Temple and Schur bounds for Fe₄ as a sulfide-bridged cubane

Sites 1, 2 are Fe³⁺ (s = 5/2); sites 3, 4 are Fe²⁺ (s = 2). H = Σ J Sᵢ·Sⱼ over 6 bonds (model values, cm⁻¹):
J = 250 on 1–2
J = 230 on 1–3
J = 200 on 2–4
J = 150 on 3–4
J = 100 on 1–4
J = 80 on 2–3
Bound E(S), the lowest energy of total spin S, and find the ground state's spin.

Bounds are rounded outwards (lower ones down, upper ones up), and the squared elements w and the terms of Schur's sum are rounded up. Errors and differences come from the printed numbers.

With S(…) summing spins, H is H₀ = 100 S₁·S₄ + 80 S₂·S₃ + 230 S(1,4)·S(2,3) plus V = 20 S₁·S₂ − 30 S₂·S₄ − 80 S₃·S₄. If S(1,4) and S(2,3) have spins a and b, H₀ has Kambe's levels ε = −65 a(a+1) − 75 b(b+1) + 115 S(S+1) − 1327.5. Piece by piece,
  20 S₁·S₂ ≥ −20×(5/2)×(5/2 + 1) = −175
  −30 S₂·S₄ ≥ −30×(5/2)×2 = −150
  −80 S₃·S₄ ≥ −80×2×2 = −320
So V ≥ −175 − 150 − 320 = −645.

By Weyl, a sector's nth level is at least its nth ε − 645; ρ is this bound for n = 2. Its first Kambe state has ⟨H⟩ = η ≥ E, where each bond of V adds J × projection factors × the dot product of the groups it joins. V's squared elements w to other states follow from 6j symbols, and only nonzero ones are listed. Temple gives E ≥ η − Σw/(ρ − η) if η < ρ. The Schur complement gives E ≥ L if L < ρ and Σ w/(ε − 645 − L) ≤ η − L.

S = 0, 5 multiplets: (a, b) = (9/2, 9/2) at ε = −4792.5, (7/2, 7/2) at −3532.5, (5/2, 5/2) at −2552.5, (3/2, 3/2) at −1852.5, …
  η = −4792.5 + 20×(5/9)×(5/9)×(−99/4) − 30×(5/9)×(4/9)×(−99/4) − 80×(4/9)×(4/9)×(−99/4) = −26225/6, between −4370.834 and −4370.833, and ρ = −4177.5.
  To (7/2, 7/2) at −3532.5: w = (20 + 30 − 80)²×125/81 < 1389
  Temple: E ≥ −4370.834 − 1389/193.333 ≥ −4378.02.
  Schur: L = −4377.77 works, as 1389/200.27 ≤ 6.936 ≤ 6.936.

S = 1, 13 multiplets: (a, b) = (9/2, 9/2) at ε = −4562.5, (7/2, 9/2) at −3977.5, (9/2, 7/2) at −3887.5, (7/2, 7/2) at −3302.5, …
  η = −4562.5 + 20×(5/9)×(5/9)×(−95/4) − 30×(5/9)×(4/9)×(−95/4) − 80×(4/9)×(4/9)×(−95/4), between −4157.8704 and −4157.8703, and ρ = −4622.5.
  To (7/2, 9/2) at −3977.5: w = (5×20 + 5×30 + 4×80)²×110/6561 < 5447.2
  To (9/2, 7/2) at −3887.5: w = (5×20 − 4×30 + 4×80)²×110/6561 < 1509
  To (7/2, 7/2) at −3302.5: w = (20 + 30 − 80)²×9625/6561 < 1320.4
  Temple fails, as η ≥ ρ.
  Schur: L = −4634.35 works, as 5447.2/11.85 + 1509/101.85 + 1320.4/686.85 ≤ 459.6794 + 14.816 + 1.9224 = 476.4178 ≤ 476.4796.

S = 2, 18 multiplets: (a, b) = (9/2, 9/2) at ε = −4102.5, (7/2, 9/2) at −3517.5, (9/2, 7/2) at −3427.5, (5/2, 9/2) at −3062.5, …
  η = −4102.5 + 20×(5/9)×(5/9)×(−87/4) − 30×(5/9)×(4/9)×(−87/4) − 80×(4/9)×(4/9)×(−87/4) = −67175/18, between −3731.945 and −3731.944, and ρ = −4162.5.
  To (7/2, 9/2) at −3517.5: w = (5×20 + 5×30 + 4×80)²×35/729 < 15599
  To (9/2, 7/2) at −3427.5: w = (5×20 − 4×30 + 4×80)²×35/729 < 4321
  To (7/2, 7/2) at −2842.5: w = (20 + 30 − 80)²×1925/1458 < 1189
  Temple fails, as η ≥ ρ.
  Schur: L = −4198.71 works, as 15599/36.21 + 4321/126.21 + 1189/711.21 ≤ 430.793 + 34.237 + 1.672 = 466.702 ≤ 466.765.

Diagonalization certifies −4372.14640 ≤ E(0) ≤ −4372.14639. Errors from that upper end, relative to η − E ≈ −4370.833 + 4372.14639 = 1.31339, with Schur and Ritz keeping the lowest Kambe states exactly:
  Weyl: ≥ −5437.5 (81115%)
  Temple: ≥ −4378.02 (447%)
  1 state: ≥ −4377.77 (428%), ≤ −4370.833 (100%)
  2 states: ≥ −4372.1482 (0.14%), ≤ −4372.1434 (0.23%)
  3 states: ≥ −4372.14640 (<0.01%), ≤ −4372.14638 (<0.01%)
Second-order perturbation theory, −4370.833 − 1389/1260 ≈ −4371.94, is too high by 16% of η − E.

For other spins Weyl gives E(3) ≥ −4057.5 from (9/2, 9/2), E(4) ≥ −3137.5 from (9/2, 9/2), E(5) ≥ −1987.5 from (9/2, 9/2), and no less for the rest. That leaves S = 0 and 1 open. With every sector diagonalized, E(0) ≤ −4372.14639 and any other spin has E ≥ −4173.693, so 0 is lowest, by at least 198.45339 cm⁻¹.